Combining N-representability conditions on a budget: 6 electrons in 5 orbitals of carbonyl sulfide with its O–C–S angle at 145°

Carbonyl sulfide (COS, SMILES O=C=S), with its O–C–S angle set to 145°. It lies in the xy plane. Bond lengths in Å: O–C 1.15; C–S 1.54. We keep 6 electrons in 5 localized RHF/6-31G orbitals, and freeze the other 24. Filled in the mean field: 1 = π(O–C), 2 = πz(O–C), 3 = πz(C–S). Empty: 4 = πz*(O–C–S), 5 = π*(O–C–S).

H = Σ h_pq E_pq + ½ Σ (pq|rs)(E_pq E_rs − δ_qr E_ps), where E_pq = a_p†a_q + b_p†b_q, and a and b annihilate up and down electrons. Our bounds are for this finite model, defined by these rounded integrals, with h_pq = h_qp, (pq|rs) = (qp|rs) = (rs|pq) and all others zero. All energies are in millihartree.
h11 = −2924, h22 = −2926, h33 = −1875, h44 = −2168, h55 = −2178, h15 = −236, h23 = −72, h24 = −236, h34 = 287
(11|11) = 639, (11|22) = 587, (11|33) = 249, (11|44) = 447, (11|55) = 478, (22|22) = 645, (22|33) = 254, (22|44) = 475, (22|55) = 449, (33|33) = 430, (33|44) = 344, (33|55) = 327, (44|44) = 499, (44|55) = 463, (55|55) = 505
(12|12) = 28, (13|13) = 2, (14|14) = 13, (15|15) = 125, (23|23) = 15, (24|24) = 127, (25|25) = 12, (34|34) = 74, (35|35) = 8, (45|45) = 20
(11|15) = 119, (11|23) = −7, (11|24) = 102, (11|34) = −88, (22|15) = 105, (22|23) = −11, (22|24) = 124, (22|34) = −98, (33|15) = −43, (33|23) = 6, (33|24) = −51, (33|34) = 44, (44|15) = −13, (44|23) = 26, (44|24) = −21, (44|34) = −81, (55|15) = −19, (55|23) = 21, (55|24) = −13, (55|34) = −71
(12|13) = −1, (12|14) = 9, (12|25) = 9, (12|35) = −5, (12|45) = 14, (13|14) = −4, (13|25) = −4, (13|35) = −2, (13|45) = 2, (14|25) = 11, (14|35) = 2, (14|45) = −3, (15|23) = −28, (15|24) = 102, (15|34) = −1, (23|24) = −36, (23|34) = −18, (24|34) = 3, (25|35) = 2, (25|45) = −3, (35|45) = −5

What is the best lower bound on the energy E of the lowest singlet that we can find, if the conditions that we add to P, Q and G may cost 600 in all? The variational 2-RDM (two-electron reduced density matrix) lower bound, or bootstrap, is a semidefinite program. Its unknowns are the one- and two-body moments (expectation values), and it minimizes ⟨H⟩ under conditions that the true state meets. The moments that it finds, the minimizer, need not be those of any state. They can be taken real, and averaged over spin rotations and the changes of orbitals' signs that leave H unchanged. We start with the sum rules ⟨N⟩ = 6, ⟨E_pq N⟩ = 6⟨E_pq⟩ and ⟨S²⟩ = 0, and with ⟨O†O⟩ ≥ 0 for every O that removes two electrons (the P condition), adds two (Q) or moves one (G).

For orbital 1, say, n1 = E11, m1 = 2 − n1, S1 is its spin, and z1 and d1 project on zero and double occupation. A configuration lists the number of electrons in each orbital. The upper bound comes from a trial state, here the lowest singlet eigenvector, at −9524.949. Its main configurations, with their weights rounded down, are 22200 94.9%, 11211 1.9%, 20220 1.0%, 02202 0.90%, 22020 0.58%, 12201 0.14%. Numbers are computed in floating point unless they are called proved. Proved bounds are rounded outwards. Unproved energies and gains can be off by 1 in their last digit, as we round them so that they add up. Working uses the printed numbers, an expectation value given without working uses the unrounded moments, and a 0 may be a small number rounded.

P, Q and G give −9527.018, which leaves a gap of 2.069. We show a few of the moments, rounded, in units of 10⁻⁴. We mostly pick ones that differ a lot from the trial state's, or that a test below depends on.
moment | meaning | trial state | minimizer
n5 | electrons in π*(O–C–S) | 425 | 486
m1m3 | holes in π(O–C) times holes in πz(C–S) | 13 | 113
m1n5 | holes in π(O–C) times electrons in π*(O–C–S) | 624 | 726
m3n5 | holes in πz(C–S) times electrons in π*(O–C–S) | 15 | 164
n4n5 | electrons in πz*(O–C–S) times electrons in π*(O–C–S) | 241 | 375
E42² | a pair from πz(O–C) to πz*(O–C–S) | −1969 | −2154
E51² | a pair from π(O–C) to π*(O–C–S) | −1869 | −2088
Against the trial state, the minimizer changes the terms of H that move no electrons by +3.49. Among the others, it saves most on moving a pair from π(O–C) to π*(O–C–S) (−2.75), then a pair from πz(O–C) to πz*(O–C–S) (−2.36).
With K = n4 + n5 electrons excited, ⟨K(K − 1)⟩/⟨K⟩ would be 1 for double excitations alone. It is 1.05 in the trial state and 1.32 in the minimizer, whose excitations come in larger bunches.

Erdahl's T1 condition is ⟨O†O + OO†⟩ ≥ 0 for any sum O of products of three annihilators. The three-body terms cancel. T2 is like T1, but for products of a creator followed by two annihilators. The negative eigenvalues of the whole T1 matrix, over spin orbitals, add up to −319 in those units, with most weight on products of the orbitals 244 (12%), 345 (11%), 155 (10%) and 234 (10%). Those of T2 add up to −2536, led by 3†24 (4%), 1†35 (4%), 2†35 (4%) and 3†35 (4%).

To find the numbered tests, we scan thousands of simple inequalities at the minimizer, and pick a few that it breaks, favouring short ones with a large estimated gain.

(1) This tests the amplitude for moving two electrons from πz(O–C) and πz*(O–C–S) to π(O–C) and π*(O–C–S) with the T2 operators u = E41a5, v = E45a1 and w = E52a5, writing (u,v) for ⟨u†v + vu†⟩.
(u,u) = ⟨n5 + ½ m1n4 − ½ m1n5 − ½ n4n5 − 2 S1·S4⟩ = 486 + ½(319) − ½(726) − ½(375) − 2(35) = 25
(v,v) = ⟨n5 + ½ m1n4 − ½ m1n5 − ½ n4n5 − 2 S4·S5⟩ = 486 + ½(319) − ½(726) − ½(375) − 2(−39) = 173
(w,w) = ⟨n5 − d5 − 2 S2·S5⟩ = 486 − 139 − 2(23) = 301
(u,v) = ⟨−½ n5 − ¼ m1n4 + ¼ m1n5 + ¼ n4n5 + S1·S4 − S1·S5 + S4·S5⟩ = −½(486) − ¼(319) + ¼(726) + ¼(375) + 35 − (−146) + (−39) = 94.5
(u,w) = ⟨E52E14⟩ = −50
(v,w) = ⟨−½ E52E14⟩ = −½(−50) = 25
For O = 4u − 2v + w, (O,O) = 16(25) + 4(173) + 301 − 16(94.5) + 8(−50) − 4(25) = −619, which is impossible. The trial state gives 333.

(2) This tests the amplitude for moving two electrons from π(O–C) and πz*(O–C–S) to πz(O–C) and π*(O–C–S) with the T2 operators u = E41a5, v = E21a1 and w = E52a5.
(u,u) = ⟨n5 + ½ m1n4 − ½ m1n5 − ½ n4n5 − 2 S1·S4⟩ = 486 + ½(319) − ½(726) − ½(375) − 2(35) = 25
(v,v) = ⟨½ m2 + z1 − ½ m1m2⟩ = ½(476) + 126 − ½(221) = 253.5
(w,w) = ⟨n5 − d5 − 2 S2·S5⟩ = 486 − 139 − 2(23) = 301
(u,v) = ⟨−½ E21E54 − ½ E51E24⟩ = −½(−398) − ½(628) = −115
(u,w) = ⟨E52E14⟩ = −50
(v,w) = 0
For O = 6u + 3v + w, (O,O) = 36(25) + 9(253.5) + 301 + 36(−115) + 12(−50) + 6(0) = −1257.5, which is impossible. The trial state gives 526. Mixing in 1257.5/1783.5 ≈ 71% of the trial state would repair it, so alone it can close at most that much of the gap.

T2′ extends T2 by letting each of its two squares add its own single annihilators, on any of the same orbitals, to O. Braces limit O to some orbitals. Three sets in braces give the orbitals for each of O's three factors. Doublet or quartet limits O to that spin.
A condition's cost is its number of Lagrange multipliers: one for an equation or inequality, and r(r + 1)/2 for each spin block with r rows, which makes 1000 for P, Q and G. Its least eigenvalue is that of its matrix at the current minimizer, in the moments' units, with a row for each distinct product of operators. Its gain is the rise in the bound when we add it and solve again.
These are the candidates, each tried on its own. Some come from the tests. The others are of types drawn at random, with any orbitals picked from many choices for a large estimated gain, at this minimizer or at the one with another candidate added.
condition | cost | least eigenvalue | gain
(a) (2) alone | 1 | – | 0.108
(b) T1 on {2,3,4} | 37 | −13 | 0.059
(c) doublet T2 on {2,3,4}†{1}{1,5} | 45 | −17 | 0.137
(d) T2 on {4,5}†{5}{1,2} | 46 | −15 | 0.259
(e) T2′ on {3,5} | 81 | −5.0 | 0.003
(f) doublet T2 on {2,3}†{2,5}{3,5} | 105 | −14 | 0.037
(g) T2 on {3,4}†{2,4}{3,4} | 126 | −12 | 0.191
(h) quartet T2 on {1,2,3,4}†{1,4,5}{2,4,5} | 300 | −20 | 0.749

Do the gains add? We try some pairs.
conditions | cost | sum of their gains | gain together
(b) and (c) | 82 | 0.196 | 0.246
(b) and (e) | 118 | 0.062 | 0.087
(b) and (h) | 337 | 0.808 | 0.795
(c) and (d) | 91 | 0.396 | 0.268
(c) and (e) | 126 | 0.140 | 0.137
(c) and (f) | 150 | 0.174 | 0.137
(d) and (h) | 346 | 1.008 | 0.749
(e) and (g) | 207 | 0.194 | 0.213
(e) and (h) | 381 | 0.752 | 0.749
(f) and (g) | 231 | 0.228 | 0.261
(f) and (h) | 405 | 0.786 | 0.765
(g) and (h) | 426 | 0.940 | 0.842
Of these pairs, (d) and (h) overlap most, by 0.259. (b) and (c) help each other most, by 0.050.

These are all the combinations that fit the budget and leave no room for another candidate.
conditions | cost | sum of their gains | gain together
(a), (b), (c), (d), (e), (f) and (g) | 441 | 0.794 | 0.455
(a), (b), (c), (d), (e) and (h) | 510 | 1.315 | 0.814
(a), (b), (c), (d), (f) and (h) | 534 | 1.349 | 0.819
(a), (b), (c), (d), (g) and (h) | 555 | 1.503 | 0.854
(a), (b), (c), (e), (f) and (h) | 569 | 1.093 | 0.812
(a), (b), (c), (e), (g) and (h) | 590 | 1.247 | 0.847
(a), (b), (d), (e), (f) and (h) | 570 | 1.215 | 0.818
(a), (b), (d), (e), (g) and (h) | 591 | 1.369 | 0.854
(a), (b), (f), (g) and (h) | 569 | 1.144 | 0.855
(a), (c), (d), (e), (f) and (h) | 578 | 1.293 | 0.765
(a), (c), (d), (e), (g) and (h) | 599 | 1.447 | 0.845
(a), (c), (f), (g) and (h) | 577 | 1.222 | 0.849
(a), (d), (f), (g) and (h) | 578 | 1.344 | 0.849
We keep (a), (b), (f), (g) and (h). Adding up the separate gains would have chosen (a), (b), (c), (d), (g) and (h), and lost 0.001.

The gap is now 1.214. What is still wrong with the minimizer?
moment | meaning | trial state | minimizer
m2 | holes in πz(O–C) | 442 | 470
n5 | electrons in π*(O–C–S) | 425 | 459
m3n5 | holes in πz(C–S) times electrons in π*(O–C–S) | 15 | 54
E42² | a pair from πz(O–C) to πz*(O–C–S) | −1969 | −2065
E51E42 | electrons from π(O–C) to π*(O–C–S) and from πz(O–C) to πz*(O–C–S) | −2629 | −2709
Against the trial state, the minimizer changes the terms of H that move no electrons by +3.02. Among the others, it saves most on moving two electrons from π(O–C) and πz(O–C) to πz*(O–C–S) and π*(O–C–S) (−1.63), then a pair from πz(O–C) to πz*(O–C–S) (−1.22), then a pair from π(O–C) to π*(O–C–S) (−1.19).

The negative eigenvalues of T1 add up to −94, led by 155 (19%), 234 (15%), 145 (10%) and 345 (9%). Those of T2 add up to −623, led by 3†35 (7%), 3†15 (5%), 5†34 (4%) and 4†45 (4%).

Leaving out each addition in turn would lose 0.000, 0.006, 0.008, 0.045 and 0.508. So (2) could now be dropped. For comparison, P, Q and G would leave 1.046 with all of T1 at a cost of 875, or 0.058 with all of T2′ at a cost of 10455.

For the conditions that we kept, the Lagrange multipliers write H as a constant plus terms with nonnegative expectation values (a sum-of-squares certificate, too long to print). Rounding them and the trial state, checking in exact arithmetic and rounding the result outwards proves −9526.163 ≤ E ≤ −9524.949.
Evaluating the certificate in the trial state shows where the remaining gap is, rounded so as to add up: 0.017 in P, 0.157 in Q, 0.886 in G, 0.020 in T1 on {2,3,4}, 0.010 in doublet T2 on {2,3}†{2,5}{3,5}, 0.030 in T2 on {3,4}†{2,4}{3,4} and 0.094 in quartet T2 on {1,2,3,4}†{1,4,5}{2,4,5}. The other condition has under 0.001.